Certifying the spin gap of a C₁₄H₁₄ hydrocarbon with one hexagon in the Hubbard model

The molecule is C₁₄H₁₄, with the SMILES C=CC(C=C)=C1C(=C)C=CC(=C)C1=C. Its 14 carbons, numbered in that order, have one π orbital each, and the 14 bonds are 1–2–3–4–5, 6–7–8, 9–10–11–12, 13–14, 3–6, 6–13, 7–9 and 11–13. The Hamiltonian is H = −t Σ hᵢⱼ + U Σ nᵢ↑nᵢ↓, where hᵢⱼ = Σσ (c†ᵢσ cⱼσ + h.c.) hops along a bond. Here t = 1 and U = 2, so energies are in units of t.

For 14 π electrons in this finite lattice model, E(M) is the lowest energy with Sᶻ = M, that is, with total spin at least M. Is the ground state a singlet, and by what margin?

Bounds are rounded outwards (lower ones down, upper ones up). Gaps and percentages come from the rounded numbers.

The Hückel levels are ±2.387, ±1.839, ±1.507, ±1.174, ±1, ±0.422 and ±0.305, so 14 free electrons close a shell below a gap of 0.610. Atom by atom, the frontier orbitals are (0.39, 0.12, −0.36, 0.12, 0.39, −0.35, 0.14, 0.46, −0.06, −0.16, 0.02, 0.05, 0.11, 0.37) at −0.305 and (0.39, −0.12, −0.36, −0.12, 0.39, 0.35, 0.14, −0.46, 0.06, −0.16, −0.02, 0.05, 0.11, −0.37) at 0.305. Atoms 1, 3, 5, 7, 10, 12 and 13 form one sublattice, against seven in the other, so Lieb's theorem gives S = 0, but not the size of the gap.

Free electrons have −17.27 at M = 0 and −16.66 at M = 1. With the interaction, matrix-product states of bond dimension 200 give E(0) ≤ −11.497 and E(1) ≤ −11.124.

The trial states suggest Δ = E(1) − E(0) ≈ 0.373, but a positive lower bound on Δ needs a lower bound on E(1) above −11.497. We minimize ⟨H⟩ over moments for which ⟨A†B⟩ is a positive semidefinite matrix, and verify the dual solution in interval arithmetic. The sector enters as ⟨A†Z⟩ = 0 for Z = Σnᵢ − 14 and, for M = 1, the total Sᶻ − 1. Moments are averaged over particle–hole conjugation and the symmetry (1↔5, 2↔4). Rung 0 draws A and B from 1, cᵢσ, nᵢ, nᵢ↑nᵢ↓, cᵢ↑cᵢ↓ and the spins Sᵢ, and each later rung adds a family, all together with adjoints, spin-rotated images and i ↔ j.

rung | added | moments | seconds | E(0) ≥ | E(1) ≥ | Δ ≥ | Δ ≤
0 | – | 325 and 574 | 0.5 | −17.269 | −16.659 | −5.162 | 6.145
1 | nᵢ↓cᵢ↑ on the 14 atoms | 424 and 779 | 0.6 | −12.133 | −11.851 | −0.354 | 1.009
2 | Sᶻᵢcⱼ↑ + S⁻ᵢcⱼ↓ on the 14 bonds | 792 and 1566 | 2.9 | −11.778 | −11.468 | 0.029 | 0.654
3 | Sᶻᵢcₖ↑ + S⁻ᵢcₖ↓ on the 19 pairs i, k two bonds apart | 1715 and 3492 | 26 | −11.647 | −11.381 | 0.116 | 0.523
4 | c†ᵢσ cⱼσ′ and cᵢσ cⱼσ′ on the 14 bonds | 2152 and 4448 | 49 | −11.640 | −11.366 | 0.131 | 0.516

Rung 2 is the first to prove Δ > 0, and the last bracket is 103% as wide as the expected gap. So the ground state is a singlet, and these bounds put every other spin at least 0.131 higher. The differences of each rung's two lower bounds, 0.282, 0.310, 0.266 and 0.274 from rung 1 on, are only estimates. At rung 2, a rotation-invariant mixture with only ⟨S²⟩ ≥ 2 has 792 moments and gives E(1) ≥ −11.778, a loss of 0.310.

Some uncertified moments at rung 4, beside the symmetry-averaged trial states', are:

moment | M = 0, optimum | M = 0, trial | M = 1, optimum | M = 1, trial
⟨Sᶻ₁⟩ | 0.000 | 0.000 | 0.128 | 0.178
⟨Sᶻ₂⟩ | 0.000 | 0.000 | −0.016 | −0.038
⟨Sᶻ₃⟩ | 0.000 | 0.000 | 0.089 | 0.141
⟨Sᶻ₆⟩ | 0.000 | 0.000 | 0.073 | 0.100
⟨Sᶻ₇⟩ | 0.000 | 0.000 | −0.004 | −0.012
⟨Sᶻ₈⟩ | 0.000 | 0.000 | 0.225 | 0.244
⟨Sᶻ₉⟩ | 0.000 | 0.000 | 0.046 | 0.031
⟨Sᶻ₁₀⟩ | 0.000 | 0.000 | 0.041 | 0.018
⟨h₁₂⟩ | 1.568 | 1.609 | 1.469 | 1.455
⟨h₂₃⟩ | 0.890 | 0.847 | 0.981 | 1.007
⟨h₃₆⟩ | 1.171 | 1.226 | 0.930 | 0.774
⟨h₆₇⟩ | 0.859 | 0.818 | 0.959 | 1.015
⟨h₆,₁₃⟩ | 0.876 | 0.829 | 0.973 | 0.993
⟨h₇₈⟩ | 1.359 | 1.424 | 1.148 | 1.142
⟨h₇₉⟩ | 0.882 | 0.846 | 0.976 | 0.930
⟨h₉,₁₀⟩ | 1.478 | 1.505 | 1.351 | 1.421

For other values of U the first rungs give these lower bounds on Δ.

U | E(0) ≤ | E(1) ≤ | difference | rung 1 | rung 2
1 | −14.073 | −13.597 | 0.476 | 0.134 | 0.306
4 | −7.912 | −7.664 | 0.248 | −0.978 | −0.339
8 | −4.533 | −4.388 | 0.145 | −1.131 | −0.466
16 | −2.362 | −2.286 | 0.076 | −0.780 | −0.316